Thermal magnetization of the spin-½ Heisenberg ferromagnet in a field on the hyperkagome lattice at T = 10

The infinite hyperkagome lattice has sites A to F in each cell (x,y,z). The bonds are A–B(1,0,0), A–C, A–D, A–F(0,0,−1), B–C, B–E, B–F(−1,0,−1), C–D, C–E, D–E(0,−1,0), D–F, E–F(0,1,0) and their translates, where a bare letter means cell 0. Each site has Pauli matrices σ = (X, Y, Z), and H is the sum of −σᵢ·σⱼ over bonds and −4 Zᵢ over sites. Bound ⟨Z₁⟩, where spin 1 is on A, in any equilibrium state at temperature T = 10 that has all of H's symmetries.

Bounds are rounded outwards (lower ones down, upper ones up), unless marked "about". Gaps come from the printed numbers.

In equilibrium no local operator a can lower the free energy, which gives the energy–entropy balance ⟨a†[H,a]⟩/T ≥ ⟨a†a⟩ ln(⟨a†a⟩/⟨aa†⟩). The right side is convex, and so at least its tangent (1 + t)⟨a†a⟩ − c⟨aa†⟩ whenever c ≥ eᵗ.

Number the nearby sites 2 = B(1,0,0), 3 = C, 4 = D, 5 = F(0,0,−1), 6 = C(1,0,0), 7 = E(1,0,0). Then [H, X₁] = 2iZ₁Y₂ − 2iY₁Z₂ + 2iZ₁Y₃ − 2iY₁Z₃ + 2iZ₁Y₄ − 2iY₁Z₄ + 2iZ₁Y₅ − 2iY₁Z₅ − 8iY₁ and [H, Z₁] = 2iY₁X₂ − 2iX₁Y₂ + 2iY₁X₃ − 2iX₁Y₃ + 2iY₁X₄ − 2iX₁Y₄ + 2iY₁X₅ − 2iX₁Y₅, and so on. Symmetry, with complex conjugation, reduces the averages needed below to m₁ = ⟨Z₁⟩, m₂ = ⟨X₁X₂⟩, m₃ = ⟨Z₁Z₂⟩, m₄ = ⟨X₁X₂Z₃⟩, m₅ = ⟨X₁X₂Z₄⟩, m₆ = ⟨Z₁X₂X₃⟩, m₇ = ⟨Z₁X₂X₄⟩, m₈ = ⟨Z₂Z₃⟩ and m₉ = ⟨Z₂Z₄⟩. Each inequality is scaled to whole numbers.

For a lower bound:
a = X₂ + iY₂ + X₁ + iY₁ has ⟨a†a⟩ = 4 − 4m₁ + 4m₂, ⟨aa†⟩ = 4 + 4m₁ + 4m₂ and ⟨a†[H,a]⟩ = −32 + 8m₁ − 8m₂ + 24m₃ − 8m₄ − 8m₅ + 8m₆ + 8m₇, and with t = −1/4, c = 11/14 gives −107 + 243m₁ − 23m₂ + 84m₃ − 28m₄ − 28m₅ + 28m₆ + 28m₇ ≥ 0.
a = X₂ + iY₂ − X₁ − iY₁ has ⟨a†a⟩ = 4 − 4m₁ − 4m₂, ⟨aa†⟩ = 4 + 4m₁ − 4m₂ and ⟨a†[H,a]⟩ = −32 − 8m₁ + 72m₂ + 40m₃ + 8m₄ + 8m₅ − 8m₆ − 8m₇, and with t = −1/4, c = 11/14 gives −107 + 187m₁ + 247m₂ + 140m₃ + 28m₄ + 28m₅ − 28m₆ − 28m₇ ≥ 0.
a = X₂ − X₁ + iY₁Z₂ − iZ₁Y₂ has ⟨a†a⟩ = 4 + 4m₃, ⟨aa†⟩ = 4 − 8m₂ − 4m₃ and ⟨a†[H,a]⟩ = 16 + 64m₁ + 48m₂ + 48m₃ + 8m₈ + 8m₉, and with t = 1, c = 11/4 gives 23 + 32m₁ − 86m₂ − 71m₃ + 4m₈ + 4m₉ ≥ 0.
Added with weights 3, 3, 8, these make −458 + 1546m₁ − 16m₂ + 104m₃ + 32m₈ + 32m₉ ≥ 0. As no m exceeds 1 in size, m₁ ≥ 137/773, about 0.177.

For an upper bound:
a = X₂ − iY₂ has ⟨a†a⟩ = 2 + 2m₁, ⟨aa†⟩ = 2 − 2m₁ and ⟨a†[H,a]⟩ = 16 + 32m₁ + 16m₂ + 16m₃, and with t = 3/2, c = 9/2 gives 14 − 27m₁ + 4m₂ + 4m₃ ≥ 0.
The positive operator (1 − X₁X₃)(1 − Y₁Y₃) gives 1 − 2m₂ − m₃ ≥ 0.
Added with weights 1, 2, these make 16 − 27m₁ + 2m₃ ≥ 0. As no m exceeds 1 in size, m₁ ≤ 2/3.

Imposing this for every a on k connected sites, at 12 equally spaced t up to ±1.1, with stationarity and positive density matrices on k + 1 sites, is a semidefinite program. Gaps are relative to the last interval's midpoint, 0.515.
k | shapes of k sites | unknown averages | m₁ ≥ | m₁ ≤ | gap | time
1 | 1 | 3 | −0.003 | 0.715 | 139% | 0.09 s
2 | 1 | 15 | 0.389 | 0.603 | 42% | 0.2 s
3 | 3 | 81 | 0.455 | 0.574 | 23% | 6 s

At k = 3, the range is [−1.000, 1.000] without the balance inequalities, [0.452, 1.000] with only the negative t, [0.306, 0.575] with only the positive t, and [0.450, 0.582] with four t up to ±0.9. Leaving out stationarity changes neither end by as much as 0.001. At other temperatures, with the t spaced to suit, it is [0.106, 0.114] at T = 40, [0.223, 0.254] at T = 20, [0.782, 0.910] at T = 5 and [0.967, 0.995] at T = 5/2.